Ranking eight arrangements of BeHe₂⁶⁺ at R = 1 bohr

Two electrons (three for doublets and quartets) move in the continuum around fixed charges Z = 4, 2 and 2. In atomic units Ĥ is the sum of h = −∇²/2 − ΣZ/r for each electron and the Coulomb energies among the electrons and among the centres. With R = 1, the shapes are:
(a) He(1), Be and He(2) lie on a line in that order, with spacing R (D∞h)
(b) Be, He(1) and He(2) lie on a line in that order, with spacing R (C∞v)
(c) He(1), He(2) and Be lie on a line in that order, with spacings R and 3R/2 (C∞v)
(d) He(1), Be and He(2) lie on a line in that order, with spacings R and 3R/2 (C∞v)
(e) Be, He(1) and He(2) lie on a line in that order, with spacings R and 3R/2 (C∞v)
(f) He(1), He(2) and Be lie on a line in that order, with spacings R and 2R (C∞v)
(g) He(1), Be and He(2) lie on a line in that order, with spacings R and 2R (C∞v)
(h) Be, He(1) and He(2) lie on a line in that order, with spacings R and 2R (C∞v)
How are their lowest singlets, triplets, doublets and quartets ordered?

Bounds are rounded outwards (lower ones down, upper ones up). Widths come from the printed bounds.

Each shape's own Coulomb energy, and certified bounds on its lowest one-electron levels, are:

shape | centres' energy | lower bounds on the levels of h
(a) | 2·8/1 + 4/2 = 18 | 1σg −12.024, 1σu −6.891, 2σg −6.036
(b) | 4/1 + 8/1 + 8/2 = 16 | 1σ −11.089, 2σ −7.371, 3σ −5.207
(c) | 4/1 + 8/1.5 + 8/2.5 ≈ 12.533 | 1σ −10.155, 2σ −6.649, 3σ −4.903
(d) | 8/1 + 8/1.5 + 4/2.5 ≈ 14.933 | 1σ −11.362, 2σ −6.327, 3σ −5.545
(e) | 8/1 + 4/1.5 + 8/2.5 ≈ 13.867 | 1σ −10.869, 2σ −6.660, 3σ −4.864
(f) | 4/1 + 8/2 + 8/3 ≈ 10.667 | 1σ −9.674, 2σ −6.131, 3σ −4.552
(g) | 8/1 + 8/2 + 4/3 ≈ 13.333 | 1σ −11.041, 2σ −6.124, 3σ −4.907
(h) | 8/1 + 4/2 + 8/3 ≈ 12.667 | 1σ −10.762, 2σ −6.338, 3σ −4.412

The electrons' repulsion is positive, so filling those levels gives a lower bound, called bare. Bazley's bound restores part of the repulsion, by the Cauchy–Schwarz inequality 1/r₁₂ ≥ (Q r₁₂ Q)⁻¹ on a set Q of orbital pairs. Correlated Gaussians give the upper bound. If that lies below Bazley's bound ρ on the next level of the same symmetry (or a later one, if several are treated together), their residual, weighted by the inverse kinetic energy, gives a third lower bound (Temple and Lehmann). The lowest singlet has no node and so is totally symmetric, while for other spins the lower bounds are taken over every symmetry and Gaussians are tried in the likeliest. The leading configurations' weights are uncertified. Energies below include the centres' own, unrounded. Each enclosure's width is divided by the difference between the table's highest and lowest upper bounds, and braces group overlapping enclosures.

singlet | lowest found | bare | Bazley | best enclosure | width
(a) | ¹Σg⁺ (1σg)² 98% | −6.048 | −3.908 | [−3.7236812, −3.7236531] | 0.0010%
(b) | ¹Σ⁺ (1σ)² 96% | −6.178 | −4.122 | [−3.9172453, −3.9172152] | 0.0011%
(c) | ¹Σ⁺ (1σ)² 97% | −7.777 | −5.683 | [−5.4478506, −5.4478272] | 0.00084%
(d) | ¹Σ⁺ (1σ)² 98% | −7.791 | −5.650 | [−5.4611141, −5.4610940] | 0.00072%
(e) | ¹Σ⁺ (1σ)² 97% | −7.872 | −5.795 | [−5.5945320, −5.5945150] | 0.00061%
(f) | ¹Σ⁺ (1σ)² 98% | −8.682 | −6.566 | [−6.3389009, −6.3388414] | 0.0021%
(g) | ¹Σ⁺ (1σ)² 98% | −8.749 | −6.623 | [−6.4167580, −6.4167453] | 0.00046%
(h) | ¹Σ⁺ (1σ)² 97% | −8.858 | −6.765 | [−6.5053033, −6.5052926] | 0.00038%

So (h) < (g) < (f) < (e) < (d) < (c) < (b) < (a), with (h) the lowest of these by at least 0.0885346. Of 28 comparisons with the upper bounds, the bare bounds settle 6, Bazley's 22 and the best 28. Without the centres' energy the order is (a) < (d) < (b) < (g) < (e) < (h) < (c) < (f).

triplet | lowest found | bare | Bazley | best enclosure | width
(a) | ³Σu⁺ 1σg 1σu over 99% | −0.915 | 0.093 | [0.1063106, 0.1063371] | 0.00055%
(b) | ³Σ⁺ 1σ 2σ 98% | −2.460 | −1.611 | [−1.583789, −1.583643] | 0.0031%
(c) | ³Σ⁺ 1σ 2σ 99% | −4.271 | −3.666 | [−3.651783, −3.651658] | 0.0026%
(d) | ³Σ⁺ 1σ 2σ 98% | −2.756 | −1.784 | [−1.767406, −1.766559] | 0.018%
(e) | ³Σ⁺ 1σ 2σ 98% | −3.663 | −2.758 | [−2.741187, −2.740952] | 0.0049%
(f) | ³Σ⁺ 1σ 2σ over 99% | −5.139 | −4.691 | [−4.6803680, −4.6802888] | 0.0017%
(g) | ³Σ⁺ 1σ 2σ 99% | −3.832 | −2.856 | [−2.823851, −2.823406] | 0.0093%
(h) | ³Σ⁺ 1σ 2σ 99% | −4.434 | −3.495 | [−3.441553, −3.441376] | 0.0037%

So (f) < (c) < (h) < (g) < (e) < (d) < (b) < (a), with (f) the lowest of these by at least 1.0285058. Of 28 comparisons with the upper bounds, the bare bounds settle 20, Bazley's 28 and the best 28. Without the centres' energy the order is (a) < (b) < (d) < (e) < (c) < (g) < (h) < (f).

doublet | lowest found | bare | Bazley | best enclosure | width
(a) | ²Σu⁺ | −12.939 | −8.771 | [−8.56720, −8.56355] | 0.12%
(b) | ²Σ⁺ | −13.549 | −9.760 | [−9.5238, −9.5064] | 0.58%
(f) | ²Σ⁺ | −14.813 | −11.811 | [−11.57829, −11.57423] | 0.13%
(g) | ²Σ⁺ | −14.873 | −10.757 | [−10.729, −10.502] | 7.5%

No doublet was sought for (c), (d), (e) or (h). For the others (f) < (g) < (b) < (a), with (f) the lowest of these by at least 0.84523. Of 6 comparisons with the upper bounds, the bare bounds settle 0, Bazley's 6 and the best 6. Without the centres' energy the order is (a) < (b) < (g) < (f).

quartet | lowest found | bare | Bazley | best enclosure | width
(a) | ⁴Σu⁺ | −6.951 | −4.433 | [−4.40791, −4.40516] | 0.077%
(b) | ⁴Σ⁺ | −7.667 | −5.347 | [−5.3148, −5.2792] | 1.0%
(f) | ⁴Σ⁺ | −9.691 | −7.997 | [−7.9895, −7.9601] | 0.83%
(g) | ⁴Σ⁺ | −8.739 | −6.761 | [−6.7222, −6.7040] | 0.51%

No quartet was sought for (c), (d), (e) or (h). For the others (f) < (g) < (b) < (a), with (f) the lowest of these by at least 1.2379. Of 6 comparisons with the upper bounds, the bare bounds settle 2, Bazley's 6 and the best 6. Without the centres' energy the order is (a) < (b) < (g) < (f).